Temple and Schur bounds for Cu₄Ni as an open chain of 5

Sites 1, 2, 4, 5 are Cu²⁺ (s = 1/2); site 3 is Ni²⁺ (s = 1). H = Σ J Sᵢ·Sⱼ over 4 bonds (model values, cm⁻¹):
J = 30 on 1–2
J = 25 on 4–5
J = 20 on 2–3, 3–4
Bound E(S), the lowest energy of total spin S, and find the ground state's spin.

Bounds are rounded outwards (lower ones down, upper ones up), and the squared elements w and the terms of Schur's sum are rounded up. Errors and differences come from the printed numbers.

With S(…) summing spins, H is H₀ = 30 S₁·S₂ + 20 S(3,5)·S₄ plus V = 20 S₂·S₃ + 5 S₄·S₅. If S(1,2), S(3,5) and S(3,4,5) have spins a, b and c, H₀ has Kambe's levels ε = 15 a(a+1) − 10 b(b+1) + 10 c(c+1) − 30. Piece by piece,
  20 S₂·S₃ ≥ −20×(1/2)×(1 + 1) = −20
  5 S₄·S₅ ≥ −5×(1/2)×(1/2 + 1) = −3.75
So V ≥ −20 − 3.75 = −23.75.

By Weyl, a sector's nth level is at least its nth ε − 23.75; ρ is this bound for n = 2. Its first Kambe state has ⟨H⟩ = η ≥ E, where each bond of V adds J × projection factors × the dot product of the groups it joins. V's squared elements w to other states follow from 6j symbols, and only nonzero ones are listed. Temple gives E ≥ η − Σw/(ρ − η) if η < ρ. The Schur complement gives E ≥ L if L < ρ and Σ w/(ε − 23.75 − L) ≤ η − L.

S = 1, 6 multiplets: (a, b, c) = (0, 3/2, 1) at ε = −47.5, (0, 1/2, 1) at −17.5, (1, 3/2, 1) at −17.5, (1, 1/2, 0) at −7.5, …
  η = −47.5 + 0 + 5×(1/3)×(−5/4) = −595/12, between −49.5834 and −49.5833, and ρ = −41.25.
  To (0, 1/2, 1) at −17.5: w = 5²×2/9 < 5.5556
  To (1, 3/2, 1) at −17.5: w = 20²×25/72 < 138.89
  To (1, 1/2, 0) at −7.5: w = 20²×1/18 < 22.223
  To (1, 1/2, 1) at 12.5: w = 20²×1/36 < 11.112
  To (1, 3/2, 2) at 22.5: w = 20²×5/72 < 27.778
  Temple: E ≥ −49.5834 − 205.5586/8.3333 ≥ −74.26, worse than Weyl's −71.25.
  Schur: L = −59.16 works, as 5.5556/17.91 + 138.89/17.91 + 22.223/27.91 + 11.112/47.91 + 27.778/57.91 ≤ 0.3102 + 7.7549 + 0.7963 + 0.232 + 0.4797 = 9.5731 ≤ 9.5766.

S = 0, 3 multiplets: (a, b, c) = (0, 1/2, 0) at ε = −37.5, (1, 3/2, 1) at −17.5, (1, 1/2, 1) at 12.5.
  η = −37.5 + 0 + 5×(−1/3)×(−3/4) = −36.25, and ρ = −41.25.
  To (1, 3/2, 1) at −17.5: w = 20²×1/6 < 66.67
  To (1, 1/2, 1) at 12.5: w = 20²×1/3 < 133.4
  Temple fails, as η ≥ ρ.
  Schur: L = −48.73 works, as 66.67/7.48 + 133.4/37.48 ≤ 8.914 + 3.56 = 12.474 ≤ 12.48.

S = 2, 4 multiplets: (a, b, c) = (1, 3/2, 1) at ε = −17.5, (0, 3/2, 2) at −7.5, (1, 1/2, 1) at 12.5, (1, 3/2, 2) at 22.5.
  η = −17.5 + 20×(1/2)×(5/6) + 5×(1/3)×(−5/4) = −11.25, and ρ = −31.25.
  To (0, 3/2, 2) at −7.5: w = 20²×1/24 < 16.67
  To (1, 3/2, 2) at 22.5: w = 20²×1/16 = 25
  Temple fails, as η ≥ ρ.
  Schur: L = −32.09 works, as 16.67/0.84 + 25/30.84 ≤ 19.846 + 0.811 = 20.657 ≤ 20.84.

Diagonalization certifies −56.403 ≤ E(1) ≤ −56.402. Errors from that upper end, relative to η − E ≈ −49.5833 + 56.402 = 6.8187, with Schur and Ritz keeping the lowest Kambe states exactly:
  Weyl: ≥ −71.25 (218%)
  Temple: ≥ −74.26 (262%)
  1 state: ≥ −59.16 (40%), ≤ −49.5833 (100%)
  3 states: ≥ −57.55 (17%), ≤ −55.08 (19%)
  5 states: ≥ −56.428 (0.38%), ≤ −56.27 (1.9%)
Second-order perturbation theory, −49.5833 − 5.5556/30 − 138.89/30 − 22.223/40 − 11.112/60 − 27.778/70 ≈ −55.54, is too high by 13% of η − E.

For other spins Weyl gives E(3) ≥ −1.25 from (1, 3/2, 2). So S = 1 is lowest, by between −48.73 + 56.402 = 7.672 and −36.25 + 56.403 = 20.153 cm⁻¹.